Temple's inequality by Wick ordering in two dimensions

(a) A particle in two dimensions has H = −∇² + V with V = x²y²/10 + 2y⁴ + x² (ħ²/2m = 1). E₀ is its lowest energy. Enclose E₀ from the mean and variance of H in a Gaussian.
(b) As in (a), with V = x²y²/4 + 2y⁴ + x².
(c) As in (a), with V = 2x²y² + 2y⁴ + x².

Bounds are rounded outwards (lower ones down, upper ones up), and energy variances are rounded up. Gaps and percentages come from the rounded numbers as printed.

(a) The ground state is unchanged by every reversal of coordinates that keeps V; let E₁ be the next such level. With V₀ = x² + y²,
  V − V₀ = 2(y² − 1/4)² + x²y²/10 − 1/8
V₀'s first such excited state is the one that grows as x² times its Gaussian, at 1 + 1 + 2 + 2 = 6, so E₁ ≥ 6 − 1/8 = 47/8 = ρ. If E₁ ≥ ρ, then (H − E₀)(H − ρ) ≥ 0, so a state of mean energy η < ρ and variance σ² gives Temple's bounds η − σ²/(ρ − η) ≤ E₀ ≤ η.

If a Gaussian φ² gives x the variance α, the Wick powers :x²: = x² − α, :x³: = x³ − 3αx and :x⁴: = x⁴ − 6αx² + 3α² are orthogonal, with ⟨(:xⁿ:)²⟩ = n!αⁿ. Mixed powers are their products. In them, the constant term of Hφ/φ is η and the rest gives σ².

Take φ = e^(−x²/2 − y²), with variances (1/2, 1/4). Then
  Hφ/φ = x²y²/10 + 2y⁴ − 4y² + 3
    = (1/10):x²y²: + 2:y⁴: + (1/40):x²: − (19/20):y²: + 191/80
  σ² = (1/10)²(1/16) + 2²(3/32) + (1/40)²(1/2) + (19/20)²(1/8) ≤ 0.489
with 77% of that from :y⁴:. So η = 191/80 and E₀ ≥ 191/80 − 0.489/(47/8 − 191/80) = 83599/37200 > 2.247.

So 2.247 ≤ E₀ ≤ 2.388, a gap of 6.0% of the zero-point energy. Numerically (uncertified) E₀ ≈ 2.3501. On the same scale the lower bound misses it by 4.4%, and the upper by 1.6%.

(b) With V₀ = x² + y²,
  V − V₀ = 2(y² − 1/4)² + x²y²/4 − 1/8
V₀'s first such excited state is the one that grows as x² times its Gaussian, at 1 + 1 + 2 + 2 = 6, so E₁ ≥ 6 − 1/8 = 47/8 = ρ.

Take φ = e^(−x²/2 − y²), with variances (1/2, 1/4). Then
  Hφ/φ = x²y²/4 + 2y⁴ − 4y² + 3
    = (1/4):x²y²: + 2:y⁴: + (1/16):x²: − (7/8):y²: + 77/32
  σ² = (1/4)²(1/16) + 2²(3/32) + (1/16)²(1/2) + (7/8)²(1/8) ≤ 0.477
with 79% of that from :y⁴:. So η = 77/32 and E₀ ≥ 77/32 − 0.477/(47/8 − 77/32) > 2.268.

So 2.268 ≤ E₀ ≤ 2.407, a gap of 5.9% of the zero-point energy. Numerically (uncertified) E₀ ≈ 2.3707. On the same scale the lower bound misses it by 4.3%, and the upper by 1.5%.

(c) With V₀ = x² + y²,
  V − V₀ = 2(y² − 1/4)² + 2x²y² − 1/8
V₀'s first such excited state is the one that grows as x² times its Gaussian, at 1 + 1 + 2 + 2 = 6, so E₁ ≥ 6 − 1/8 = 47/8 = ρ.

Take φ = e^(−x²/2 − y²), with variances (1/2, 1/4). Then
  Hφ/φ = 2x²y² + 2y⁴ − 4y² + 3
    = 2:x²y²: + 2:y⁴: + (1/2):x²: + 21/8
  σ² = 2²(1/16) + 2²(3/32) + (1/2)²(1/2) ≤ 0.75
with 50% of that from :y⁴:. So η = 21/8 and E₀ ≥ 21/8 − 0.75/(47/8 − 21/8) = 249/104 > 2.394.

Take φ = e^(−2x²/3 − y²), with variances (3/8, 1/4). Then
  Hφ/φ = 2x²y² + 2y⁴ − 7x²/9 − 4y² + 10/3
    = 2:x²y²: + 2:y⁴: − (5/18):x²: − (1/4):y²: + 125/48
  σ² = 2²(9/256) + 2²(3/32) + (5/18)²(9/32) + (1/4)²(1/8) ≤ 0.546
with 69% of that from :y⁴:. So η = 125/48 and E₀ ≥ 125/48 − 0.546/(47/8 − 125/48) > 2.437.

So 2.437 ≤ E₀ ≤ 2.605, a gap of 6.5% of the zero-point energy. Numerically (uncertified) E₀ ≈ 2.5702. On the same scale the lower bounds 2.394 and 2.437 miss it by 6.9% and 5.2%, and the upper bounds 2.625 and 2.605 by 2.1% and 1.4%.